Counting the levels of a donor with a Gaussian central cell

In the continuum in three dimensions, H = −½∇² + V(r) in atomic units, with V(r) = −1/r − 0.5e^(−0.25r²). For E = −0.01, −0.02 and −0.04, limit the number N(ℓ) of levels below E with angular momentum ℓ, and the total Σ(2ℓ + 1)N(ℓ).

Limits and their constants are rounded outwards to the digits shown (lower ones down, upper ones up), before being turned into whole counts; bounds on q may have an extra margin. The tables' limits and the percentages come from the printed numbers.

In t = ln r, N(ℓ) counts the levels of −d²/dt² − q below −λ², where λ = ℓ + ½ and q = r²(E − V)/0.5. At E = −0.01, q = 2r − 0.02r² + r²e^(−0.25r²), which peaks at r ≈ 50 and vanishes at 100. As q ≤ 50.01 ≤ 7.5², only ℓ ≤ 6 can count (Hardy). Each nodal interval needs its own share of ∫q₊^p dt, where q₊ = max(q, 0) (Bargmann for p = 1, otherwise Glaser–Martin–Grosse–Thirring):
∫q₊ dt ≈ 102.00, times 1/2, gives N ≤ 51.01/λ
∫q₊² dt ≈ 3349.2, times 3/16, gives N ≤ 628.0/λ³
∫q₊⁴ dt ≈ 5715100, times 945/8192, gives N ≤ 659300/λ⁷
∫√q₊ dt ≈ 22.790, times 2/π, gives N ≤ 14.51, as V is monotonic (Calogero–Cohn)
Solvable wells in t, with y ∝ r^b, give both limits. Morse's c + A(2y − y²) has ⌈(√A − √(λ² − c))/|b| − ½⌉ levels. A negative count means none. Interval arithmetic proves:
(a) Aimed at ℓ = 0, y = r/50 allows q ≥ 50(2y − y²), so N ≥ ⌈6.571 − λ⌉.
(b) Aimed at ℓ = 4, y = r/50 allows q ≤ 2.01 + 48(2y − y²), so N ≤ ⌈6.429 − √(λ² − 2.01)⌉ for λ² > 2.01.
(c) Aimed at ℓ = 0, y = (r/50)^(3/4) allows q ≤ 0.01 + 50(2y − y²), so N ≤ ⌈8.929 − 4√(λ² − 0.01)/3⌉.
The table has the three integral limits that depend on λ, which are to be rounded down, and the lettered ones, which are to be rounded up. Then come the range that all the limits prove, Calogero and Cohn's included, and the true N from a validated node count.
ℓ | p=1 | p=2 | p=4 | (a) | (b) | (c) | proved | N
0 | 102.1 | 5030 | 84400000 | 6.07 | none | 8.28 | 7–9 | 7
1 | 34.1 | 187 | 38600 | 5.07 | 5.94 | 6.94 | 6 | 6
2 | 20.5 | 40.2 | 1090 | 4.07 | 4.37 | 5.60 | 5 | 5
3 | 14.6 | 14.7 | 103 | 3.07 | 3.23 | 4.27 | 4 | 4
4 | 11.4 | 6.90 | 17.7 | 2.07 | 2.16 | 2.94 | 3 | 3
5 | 9.28 | 3.78 | 4.34 | 1.07 | 1.12 | 1.60 | 2 | 2
6 | 7.85 | 2.29 | 1.35 | 0.07 | 0.09 | 0.27 | 1 | 1
The total, 140, is bracketed by 7 + 18 + 25 + 28 + 27 + 22 + 13 = 140 and 9 + 18 + 25 + 28 + 27 + 22 + 13 = 142. For ℓ ≤ 6, Bargmann alone allows 691, and all the integrals 324. Numerically, as λ rises from ½, N drops at λ ≈ 0.78, 1.79, 2.61, 3.57, 4.57, 5.57 and 6.57. These have Σλ ≈ 25.46 and Σλ³ ≈ 621.3, which are 50% and 99% of their Lieb–Thirring limits, 51.01 and 628.0.

At E = −0.02, q = 2r − 0.04r² + r²e^(−0.25r²), which peaks at r ≈ 25 and vanishes at 50.0. As q ≤ 25.01 ≤ 5.5², only ℓ ≤ 4 can count. The integrals are about 52.000, 848.87, 357920 and 16.288, so N ≤ 26.01/λ, 159.2/λ³, 41290/λ⁷ and 10.37.
(a) Aimed at ℓ = 0, y = r/25 allows q ≥ 25(2y − y²), so N ≥ ⌈4.500 − λ⌉.
(b) Aimed at ℓ = 3, y = r/25 allows q ≤ 2.01 + 23(2y − y²), so N ≤ ⌈4.296 − √(λ² − 2.01)⌉ for λ² > 2.01.
(c) Aimed at ℓ = 0, y = (r/25)^(3/4) allows q ≤ 0.01 + 25(2y − y²), so N ≤ ⌈37/6 − 4√(λ² − 0.01)/3⌉.
ℓ | p=1 | p=2 | p=4 | (a) | (b) | (c) | proved | N
0 | 52.1 | 1280 | 5290000 | 4.00 | none | 5.52 | 4–6 | 5
1 | 17.4 | 47.2 | 2420 | 3.00 | 3.81 | 4.18 | 3–4 | 4
2 | 10.5 | 10.2 | 67.7 | 2.00 | 2.24 | 2.84 | 2–3 | 3
3 | 7.44 | 3.72 | 6.42 | 1.00 | 1.10 | 1.51 | 1–2 | 2
4 | 5.78 | 1.75 | 1.11 | 0.00 | 0.03 | 0.17 | 0–1 | 1
The total, 55, is bracketed by 4 + 9 + 10 + 7 = 30 and 6 + 12 + 15 + 14 + 9 = 56.

At E = −0.04, q = 2r − 0.08r² + r²e^(−0.25r²), which peaks at r ≈ 12 and vanishes at 25.0. As q ≤ 12.51 ≤ 4.5², only ℓ ≤ 3 can count. The integrals are about 27.000, 223.23, 22981 and 11.695, so N ≤ 13.51/λ, 41.86/λ³, 2652/λ⁷ and 7.45.
(a) Aimed at ℓ = 0, y = r/12 allows q ≥ 12(2y − y²), so N ≥ ⌈2.964 − λ⌉.
(b) Aimed at ℓ = 2, y = r/12 allows q ≤ 1.93 + 11(2y − y²), so N ≤ ⌈2.817 − √(λ² − 1.93)⌉ for λ² > 1.93.
(c) Aimed at ℓ = 0, y = (r/11)^(3/4) allows q ≤ 13(2y − y²), so N ≤ ⌈4.308 − 4λ/3⌉.
ℓ | p=1 | p=2 | p=4 | (a) | (b) | (c) | proved | N
0 | 27.1 | 335 | 340000 | 2.46 | none | 3.65 | 3–4 | 3
1 | 9.01 | 12.5 | 156 | 1.46 | 2.26 | 2.31 | 2–3 | 2
2 | 5.41 | 2.68 | 4.35 | 0.46 | 0.74 | 0.98 | 1 | 1
3 | 3.86 | 0.98 | 0.42 | −0.54 | −0.39 | −0.35 | 0 | 0
The total, 14, is bracketed by 3 + 6 + 5 = 14 and 4 + 9 + 5 = 18.

Where the rounded working above lands on a short decimal, the bound is taken one unit further out, to allow for the digits not shown.